Two fermions and an impurity in a one-dimensional trap

Two identical fermions A of mass 4 and an atom B of mass 1 move on a continuous line, each in a harmonic trap with ħ = ω = 1. Pairs repel by gδ(x − x′), with g(AB) = 10. E is the third level of odd parity of the internal motion, without the centre of mass's ½.

Bounds are rounded outwards (lower ones down, upper ones up). Gaps come from the printed numbers.

In mass-scaled coordinates this is a plane oscillator, where a pair of reduced mass μ makes a δ line of strength γ = g√μ: 10√(4/5) = 8.9443 for AB. Each ordering fills a wedge of angle φ, with cos²φ = 2 × (4/5)/4² = 1/10 (71.57°) for AAB and cos²φ = (4/5) × (4/5)/1² = 16/25 (36.87°) for ABA. Free levels are 2, 4, 4, 6, 6, 6, 8, 8, …, and hard cores on all three pairs give 1 + 180°/36.87° in ABA, so 4 ≤ E ≤ 5.883.

In the free states with (2, 1) and (0, 3) quanta along and across AA, √π V = 2 × 8.9443 × [[99/400, 0.1949], [0.1949, 297/400]] ≈ [[4.427, 3.486], [3.486, 13.282]], with eigenvalues 3.219 and 14.490, so first order estimates 4 + 14.490/√π = 12.175, beyond even the hard-core value.

Weinstein weakens each line by letting it act on only n Hermite modes. With G their free resolvent, each negative eigenvalue of 1/γ + G(ε) is a level lifted above ε. Take ε = 5.33 and the mode x exp(−x²/2), which leaves 3.83 for the motion across. On one line G = Γ(−1.665)/2Γ(−1.165) = 0.20525. Between lines whose directions differ by θ, √π G = Σⱼ C(2j, j) 4⁻ʲ cos²ʲ⁻¹θ (cos²θ − 2j sin²θ)/(2j + 2 − ε):
AB and the other AB, θ = 180° − 36.87°: −√(16/25) × [−1/3.33 + (1/25)/1.33 − (24/125)/0.67 − (608/3125)/2.67 − 0.161/4.67 + …], so the whole series gives G = 0.31926.
On the normalized difference of the AB modes, 1/γ + G = 0.11180 + 0.20525 − 0.31926 ≈ −0.0022. Of three free levels under 5.33, two can stay, so E ≥ 5.33. At 5.38, 0.026 lifts zero of three, too few.

Rayleigh–Ritz with polynomials in each wedge's polar coordinates gives upper bounds. Gaps are relative to the shift from 4, about 1.46.
n | trial functions | lower | upper | gap | time
1 | hard cores | 5.33 | 5.89 | 38% | 40 ms
2 | hard cores | 5.38 | 5.89 | 35% | 40 ms
4 | 40 | 5.4577 | 5.4597 | 0.14% | 40 ms
8 | 84 | 5.458802 | 5.458886 | 0.0058% | 60 ms
16 | 180 | 5.458874 | 5.458885 | 0.00075% | 0.18 s
32 | 288 | 5.4588832 | 5.4588849 | 0.00012% | 0.46 s
So 5.4588832 ≤ E ≤ 5.4588849.

The same methods enclose the other low levels of this symmetry.
level | free | bounds (lower at n = 8) | all cores hard
lowest | 2 | [3.423392, 3.423437] | 1 + 180°/71.57° ≈ 3.515 in AAB
second | 4 | [5.36404, 5.36416] | 3 + 180°/71.57° ≈ 5.515 in AAB
fourth | 6 | [6.005751, 6.005752] | 1 + 360°/71.57° ≈ 6.030 in AAB
fifth | 6 | [7.30848, 7.30870] | 5 + 180°/71.57° ≈ 7.515 in AAB
sixth | 6 | [7.43934, 7.43970] | 3 + 180°/36.87° ≈ 7.882 in ABA

Scaling all couplings:
g(AB) | lower at n = 16 | upper
1 | 4.6244833 | 4.6244883
5 | 5.304729 | 5.304752
20 | 5.6505767 | 5.6505773
100 | 5.8381260 | 5.8381262